Weighted cluster bounds for the pair-hopping model on the anisotropic triangular lattice at n = 1/2

Spin-½ electrons move on an infinite two-dimensional lattice. The bond vectors, in the lattice basis, are of two types:
  α (sides): (1,0), (0,1), with t = 1, W = 2
  β (one diagonal): (1,1), with t = 0.5, W = 0.5
Each site has six bonds.

  H = Σ_bonds [−t T_ij − W P_ij],

with T_ij = Σ_σ (c†_iσ c_jσ + h.c.), n_i = n_i↑ + n_i↓ and P_ij = c†_i↑ c†_i↓ c_j↓ c_j↑ + h.c. There are n = 1/2 electrons per site, and e is the ground-state energy per site. How well do clusters of 2 to 8 sites bound e from below?

Bounds are rounded outwards (lower ones down, upper ones up), and levels are rounded down unless marked “about”; a tiny safety margin can shift even round values. Unless stated otherwise, gaps and percentages come from the printed numbers.

Single bonds. Sharing each site's terms equally among its bonds writes H − μ Σ n_i, with μ = −9.7, as a sum of two-site operators h.
  α, 2 per cell: h = −T_12 − 2 P_12 + (97/60)(n_1 + n_2). Its covalent and even ionic singlets form [[97/30, −2], [−2, 37/30]]. With N = 0 to 4 electrons the lowest levels are 0, 37/60, 67/30 − √5 ≥ −0.0028, 3.85 and 97/15.
  β, 1 per cell: h = −0.5 T_12 − 0.5 P_12 + (97/60)(n_1 + n_2). Its covalent and even ionic singlets form [[97/30, −1], [−1, 41/15]]. The levels are 0, 67/60, 179/60 − 0.25√17 ≥ 1.9525, 4.35 and 97/15.
A cell has ⟨Σ n_i⟩ = 0.5, so e ≥ 2 × (−0.0028) + 0 − 9.7 × 0.5 = −4.8556.

Upper bounds come from trial states. Uncorrelated sites, filled at random, have energy 0. A BCS state (on-site pair amplitudes up to 0.36) gives e ≤ −2.1675. Separate strips holding 5/6 of the bonds, in matrix-product states of bond dimension 50, give e ≤ −2.0111. A gap is the distance from a lower bound to −2.1675, relative to the energy 2.1675 gained over the uncorrelated sites.

Anderson's clusters. Averaging a ground state over the lattice's symmetries keeps its energy and gives equivalent terms equal means. So if a cluster operator h has the same total coefficient, for each type of term, as one cell of H − μ Σ n_i, then e − 0.5μ = ⟨h⟩, which is at least the lowest level λ of h over all sectors of particle number and Sᶻ. Each bound has its own best μ, and a cluster's means refer to a mixture of the lowest states of h with the right density. The table gives the lower bound on e when each total is shared equally, and when the shares are optimized. Sites are named by position, so 10 is the site at (1,0).
row | sites | shape | bonds | largest sector | equal weights | optimized | gap | seconds
(a) | 00 01 11 | triangle | 2α 1β | 9 | −3.6770 | −3.5882 | 66% | <0.1
(b) | 00 01 10 11 | two triangles | 4α 1β | 36 | −3.5139 | −3.4493 | 59% | <0.1
(c) | 00 01 02 11 12 | three triangles | 5α 2β | 100 | −3.1148 | −2.9827 | 38% | 0.1
(d) | 00 01 02 10 11 12 | four triangles | 7α 2β | 400 | −2.9366 | −2.8273 | 30% | 0.2
(e) | 00 01 10 11 12 21 | four triangles | 6α 3β | 400 | −2.9974 | −2.7201 | 25% | 0.3
(f) | 00 01 10 11 12 21 22 | six triangles | 8α 4β | 1225 | −2.8377 | −2.6130 | 21% | 0.7
(g) | 00 01 02 10 11 12 21 22 | seven triangles | 10α 4β | 4900 | −2.7894 | −2.5642 | 18% | 8
Optimized, (e) with 6 sites beats every equal-weight row.

Number the sites as listed, from 1. Row (a) has bonds α 12 23, β 13. Its optimized weights, at μ = −7.18, round to
  h = −2(T_12 + T_23)/2 − 0.5 T_13 − 4(P_12 + P_23)/2 − 0.5 P_13 + 4.06(n_1 + n_3)/2 + 3.12 n_2.
With 0, 1, 2, … electrons the lowest levels are about 0.000, 0.70, 0.002, 2.94, 4.79, 10.41, 14.36. The proved minimum gives e ≥ −0.0001 − 7.18 × 0.5 = −3.5901. A separate certificate, not shown, has less rounded coefficients, and its own minimum over all particle numbers gives −3.5882.

Row (d) has bonds α 12 14 23 25 36 45 56, β 15 26. Its optimized weights, at μ = −3.38, round to
  h = −0.66(T_12 + T_56)/2 − 0.23(T_14 + T_36)/2 − 0.69(T_23 + T_45)/2 − 0.42 T_25 − 0.5(T_15 + T_26)/2 − 1.2(P_12 + P_56)/2 + 0.14(P_14 + P_36)/2 − 1.51(P_23 + P_45)/2 − 1.43 P_25 − 0.5(P_15 + P_26)/2 + 0.44(n_1 + n_6)/2 + 2.48(n_2 + n_5)/2 + 0.46(n_3 + n_4)/2.
The levels are about 0.00, −0.29, −1.136, −0.99, −1.138, −0.78, −0.78, −0.33, −0.14, 1.43, 2.04, 5.01, 6.76. The proved minimum gives e ≥ −1.1385 − 3.38 × 0.5 = −2.8285. A separate certificate with less rounded coefficients gives −2.8273.

Row (e) has bonds α 12 13 24 34 45 46, β 14 25 36. Its optimized weights, at μ = −2.93, round to
  h = −0.2(T_12 + T_13)/2 − 0.81(T_24 + T_34)/2 − 0.99(T_45 + T_46)/2 − 0.35 T_14 − 0.15(T_25 + T_36)/2 + 0.39(P_12 + P_13)/2 − 2.36(P_24 + P_34)/2 − 2.03(P_45 + P_46)/2 − 1.14 P_14 + 0.64(P_25 + P_36)/2 + 0.13 n_1 + 0.24(n_2 + n_3)/2 + 2.25 n_4 + 0.31(n_5 + n_6)/2.
The levels are about 0.00, −0.36, −1.255, −1.10, −1.255, −1.07, −1.12, −0.85, −0.80, −0.47, −0.32, 3.25, 5.86. The proved minimum gives e ≥ −1.2553 − 2.93 × 0.5 = −2.7203. A separate certificate with less rounded coefficients gives −2.7201.

Row (f) has bonds α 12 13 24 34 45 46 57 67, β 14 25 36 47. In its certificate, at μ = −3.11, h is the sum over rows of the coefficient times the average of the operators.
operators | equal share | mean at equal shares (uncertified) | optimized coefficient, rounded
T_ij on α bonds, total −2:
  T_12, T_13, T_57, T_67 | 1/2 | 0.68 | −0.25
  T_24, T_34, T_45, T_46 | 1/2 | 0.60 | −1.75
T_ij on β bonds, total −0.5:
  T_14, T_47 | 1/2 | 0.51 | −0.44
  T_25, T_36 | 1/2 | 0.26 | −0.06
P_ij on α bonds, total −4:
  P_12, P_13, P_57, P_67 | 1/2 | 0.32 | 0.49
  P_24, P_34, P_45, P_46 | 1/2 | 0.30 | −4.49
P_ij on β bonds, total −0.5:
  P_14, P_47 | 1/2 | 0.29 | −1.28
  P_25, P_36 | 1/2 | 0.22 | 0.78
n_i, total 3.11:
  n_1, n_7 | 2/7 | 0.54 | 0.18
  n_2, n_3, n_5, n_6 | 4/7 | 0.43 | 0.67
  n_4 | 1/7 | 0.69 | 2.26
The levels are about 0.00, −0.28, −1.058, −0.98, −1.058, −0.92, −0.94, −0.72, −0.68, −0.46, −0.32, −0.06, 0.09, 3.62, 6.22. The proved minimum gives e ≥ −1.0581 − 3.11 × 0.5 = −2.6131. A separate certificate with less rounded coefficients gives −2.6130. Equal weights let ⟨n_4⟩ exceed ⟨n_2⟩ by 0.26, and the optimum brings both to about 0.50.

Reweighting (f) gains 0.2247, or 34% of its gap at equal weights. By the unrounded bounds of separate runs, reweighting only n_i gives 20% of that gain, only T_ij gives 7% and only P_ij gives 5%. Reweighting all but n_i gives 9%, all but T_ij gives 38% and all but P_ij gives 31%.

The gap 0.4455 of (f) splits among the terms of H by the difference of their uncertified means:
term | coefficient per site | mean in the bound | in the best trial state | part of the gap
T_ij on α bonds | −2 | 0.54992 | 0.40094 | 0.2980
T_ij on β bonds | −0.5 | 0.31167 | 0.27496 | 0.0184
P_ij on α bonds | −4 | 0.30677 | 0.27411 | 0.1306
P_ij on β bonds | −0.5 | 0.26042 | 0.26346 | −0.0015

Result: −2.5642 ≤ e ≤ −2.1675, a gap of 18%. The lower bound comes from row (g), by a separate certificate that is not shown.